Slowest relaxation of a stirred mixture of 4 species

N particles react by
2A ⇌ A + B, k = 3 forward, 1 back
2A ⇌ 2B, k = 27 forward, 3 back
2A ⇌ B + C, k = 18 forward, 2 back
A + C ⇌ A + D, k = 2 forward, 2 back
2B ⇌ 2D, k = 3 forward, 3 back
B + C ⇌ B + D, k = 3 forward, 3 back
2C ⇌ C + D, k = 3 forward, 3 back
at rates k·nn′/N, or k·n(n − 1)/N for like reactants. Bound the master equation's least nonzero decay rate Δ, over all compositions, as N → ∞.

All bounds are rounded outwards (lower ones down, upper ones up). The percentage width comes from the printed bounds.

Write dp/dt = −Hp/N. Detailed balance holds at A:B:C:D = 1:3:3:3, so H is similar to a sum of positive terms hᵢⱼ, one for each pair of particles. Two particles: H = [[96,−1,−6,−2,0,0], [−6,1,0,0,0,0], [−54,0,12,0,0,−6], [−36,0,0,5,−3,0], [0,0,0,−3,3,0], [0,0,−6,0,0,6]] on AA,AB,BB,BC,BD,DD; H = [[2,−2], [−2,2]] on AC,AD; H = [[6,−3], [−6,3]] on CC,CD. So a pair term has norm at most 100.493.

Upper bounds. The fractions obey a′ = −93a² + ab + 6b² + 4bc, b′ = 75a² − ab − 12b² − 2bc + 6d², c′ = 18a² − 2ac + 2ad − 5bc + 3bd − 3c² + 3cd, d′ = 2ac − 2ad + 6b² + 3bc − 3bd + 3c² − 3cd − 6d². Near an equilibrium, linear observables are eigenfunctions up to an error of order 1/√N, so each nonzero eigenvalue x of the linearized dynamics is at least Δ. Its matrix is minus the Jacobian. For example, by composition A:B:C:D,
1:3:3:3 has [[183,−49,−12,0], [−147,79,6,−36], [−36,6,26,−20], [0,−36,−20,56]]/10, x(50x³ − 1720x² + 14015x − 28176) = 0, so Δ ≤ 3.053.

Lower bounds. H² sums products of pair terms that coincide (≥ 0), share one particle (T) or are disjoint (R ≥ 0). If T + tR ≥ κH for n particles and some fixed t, averaging over the n-subsets of N particles gives T + tR(n − 3)/(N − 3) ≥ κH(N − 2)/(n − 2). For large N the left side is at most H², so Δ ≥ κ/(n − 2).

Lower bounds on Δ as n grows. Knabe's version uses only the n-particle gap ε and the pair term's norm, and the other columns are κ/(n − 2):
n | largest matrix | gap ε of H ≥ | Knabe (ε − 100.493)/(n − 2) | t = 0 | t = 1 | t = 100 | seconds
3 | 20 | 0.4455 | none | fails (≈ −7.6) | fails (≈ −7.6) | fails (≈ −7.6) | 0.02
4 | 35 | 1.231 | none | fails (≈ −4.0) | fails (≈ −3.0) | 0.847 | 0.03
5 | 56 | 2.128 | none | fails (≈ −2.6) | fails (≈ −1.4) | 2.83 | 0.03
7 | 120 | 4.306 | none | fails (≈ −1.3) | fails (≈ −0.092) | 2.987 | 0.06
10 | 286 | 8.917 | none | fails (≈ −0.56) | 0.615 | 3.023 | 0.4

So 3.023 ≤ Δ ≤ 3.053, a width of 0.98% of the upper bound. A worst state (uncertified) at n = 10, t = 100 has mean composition 9:30:34:27%, against 10:30:30:30% for the best equilibrium above.